A donor in a parabolic well and a perpendicular magnetic field

The confinement has ω_z = 4, and B = 0.2 lies along z. In effective atomic units and without spin, H = ½(p + A)² + 8z² − 1/r, with A = (−0.1y, 0.1x, 0). Enclose E, the lowest level with L_z = m = 0 and odd parity under z → −z, in the 3D continuum.

Bounds, including intermediate ones, are rounded outwards (lower ones down, upper ones up). Gaps and percentages come from the printed numbers.

In this sector H = H₀ − 1/r with H₀ = ½p² + 0.005ρ² + 8z², where ρ² = x² + y². Its transverse frequency is 0.1. Its spectrum in the sector starts at E₀ = 0.1 + 1.5·4 = 6.1.

Dropping the harmonic terms leaves the Coulomb level n = 2, so E ≥ −1/8. By the diamagnetic inequality in the half-space z > 0, 0.095(p + A)² − 1/r ≥ −0.125/0.19. The rest of H is at least 5.4809, so E ≥ 4.8230. Giving 0.095p² to the attraction puts its level n = 2 at −0.125/0.19. Then H₀ − 0.095p² starts at 6.1·√0.81 ≥ 5.4900. Together, E ≥ 4.8321. From above, the trial function r e^(−λr) with nℓ = 2p has ⟨H⟩ = 0.5λ² − 0.5λ + 36.015/λ², and λ = 3 gives E ≤ 7.0017.

To prove E ≥ ε, show that H − ε has no negative eigenvalue. For a share t of the kinetic energy, write H − ε = [t(p² + λ²)/2 − 1/r] + W. The bracket is diagonal in the Sturmians, which are Coulomb functions with the common exponent λ and ⟨1/r⟩ = 1. Its entries are tλn − 1, with n = radial nodes + ℓ + 1, so only the first few are negative. If W ≥ 0, then W ≥ WP(PWP)⁻¹PW for any projector P (Aronszajn), and with P on a few Sturmians that leaves a finite matrix. For one function φ, with w = ⟨s, Wφ⟩ on each Sturmian s, the determinant changes sign, so that one negative eigenvalue is lifted, if ⟨φ, Wφ⟩ + Σw²/(tλn − 1) < 0. Sturmians left out of a table have w = 0.

Take t = 0.115, λ = 3.5 and ε = 5.03. Then H₀ − 0.0575p² starts at 6.1·√0.885 ≥ 5.7385. That is at least ε + tλ²/2 = 5.734375, so W ≥ 0. For the single Sturmian φ with nℓ = 2p,
  Wφ = [6.195/r − 11.155 + 0.005ρ² + 8z²]φ.
The table has each operator's element between s and φ at λ = 1. By scaling, w is their sum with the weights −11.155/3.5 ≈ −3.1871, 0.005/3.5³ ≈ 1.1662e-4 and 8/3.5³ ≈ 0.18659, plus 6.195 for s = φ.
s (nℓ) | overlap | ρ² | z² | w | tλn − 1 | w²/(tλn − 1)
2p | 2 | 6 | 9 | 1.501 | −0.195 | −11.55
3p | −1 | −9 | −27/2 | 0.6671 | 0.2075 | 2.145
4p | 0 | 9√10/5 | 27√10/10 | 1.594 | 0.61 | 4.165
4f | 0 | −12√10/5 | 12√10/5 | 1.415 | 0.61 | 3.282
5p | 0 | −3√5/5 | −9√5/10 | −0.3757 | 1.0125 | 0.1394
5f | 0 | 6√5/5 | −6√5/5 | −0.5004 | 1.0125 | 0.2473
The last column and ⟨φ, Wφ⟩ = 1.501 add up to −0.070 < 0. That lifts the bracket's only negative entry, so E ≥ 5.03.

Now P takes all Sturmians with n ≤ N. The upper bound is Rayleigh–Ritz's in the same shells, with its own λ, and both are checked in interval arithmetic.
N | functions | λ | t | lower | upper | gap/binding | seconds, given λ
2 | 1 | 3.5 | 0.115 | 5.03 | 7.1 | 2.8 | 0.01
3 | 2 | 4.5 | 0.079 | 5.05 | 6.6 | 2.1 | 0.01
4 | 4 | 4 | 0.084 | 5.16 | 5.83 | 0.92 | 0.009
6 | 9 | 4 | 0.075 | 5.24 | 5.54 | 0.41 | 0.01
8 | 16 | 5 | 0.051 | 5.304 | 5.442 | 0.19 | 0.01
11 | 30 | 4 | 0.068 | 5.341 | 5.400 | 0.081 | 0.01
15 | 56 | 5 | 0.047 | 5.3614 | 5.3753 | 0.019 | 0.02
21 | 110 | 5 | 0.047 | 5.36720 | 5.36893 | 0.0024 | 0.03
29 | 210 | 6 | 0.0347 | 5.368129 | 5.368232 | 1.4e-4 | 0.2
41 | 420 | 6 | 0.03472 | 5.3681948 | 5.36819660 | 2.5e-6 | 1
52 | 676 | 8 | 0.02086 | 5.368196177 | 5.368196242 | 8.9e-8 | 4
The binding energy obeys 0.731803758 ≤ E₀ − E ≤ 0.731803823, and relative gaps use its lower end. The earlier lower bounds fall short of the best upper one by 751% (free atom), 75% (diamagnetic inequality), 73% (shared kinetic energy) and 46% (one-function projection).

Keeping only the lowest angular momenta, at N = 29 and the same λ, with t searched afresh:
max ℓ | its weight in ψ at N = 52 (uncertified) | lower | upper
1 | 0.6212 | 5.04 | 6.4
3 | 0.2473 | 5.21 | 5.72
5 | 0.0855 | 5.287 | 5.52
7 | 0.0295 | 5.320 | 5.434
9 | 0.0104 | 5.345 | 5.399

The best Ritz function's moments (uncertified), with the first trial's in brackets, are ⟨1/r⟩ ≈ 0.955 (1.50), ⟨ρ²⟩ ≈ 1.83 (0.333) and ⟨z²⟩ ≈ 0.364 (0.500).

Other levels, bounded the same way:
sector | level | lower | upper | level − E ≥ | ≤
m = 0, even in z | 1 | 1.04229 | 1.04236 | −4.32591 | −4.32583
m = −1, even in z | 1 | 1.73848 | 1.73856 | −3.62972 | −3.62963
m = −1, odd in z | 1 | 5.75857 | 5.75905 | 0.39037 | 0.39086

The sector's lowest level of H + gρ² is concave in g, and its slope is the mean ⟨ρ²⟩. So the chords between lower bounds at ±g and E ≤ 5.368196242 enclose that mean.
g | lower at g | lower at −g | mean ≥ | ≤
0.002 | 5.371822962 | 5.364498326 | 1.813 | 1.849
0.0001 | 5.368379164 | 5.368012943 | 1.8292 | 1.8330
0.00002 | 5.368232800 | 5.368159473 | 1.827 | 1.839
The magnetic moment is −dE/dB = −0.05⟨ρ²⟩, so it lies between −0.09165 and −0.09146.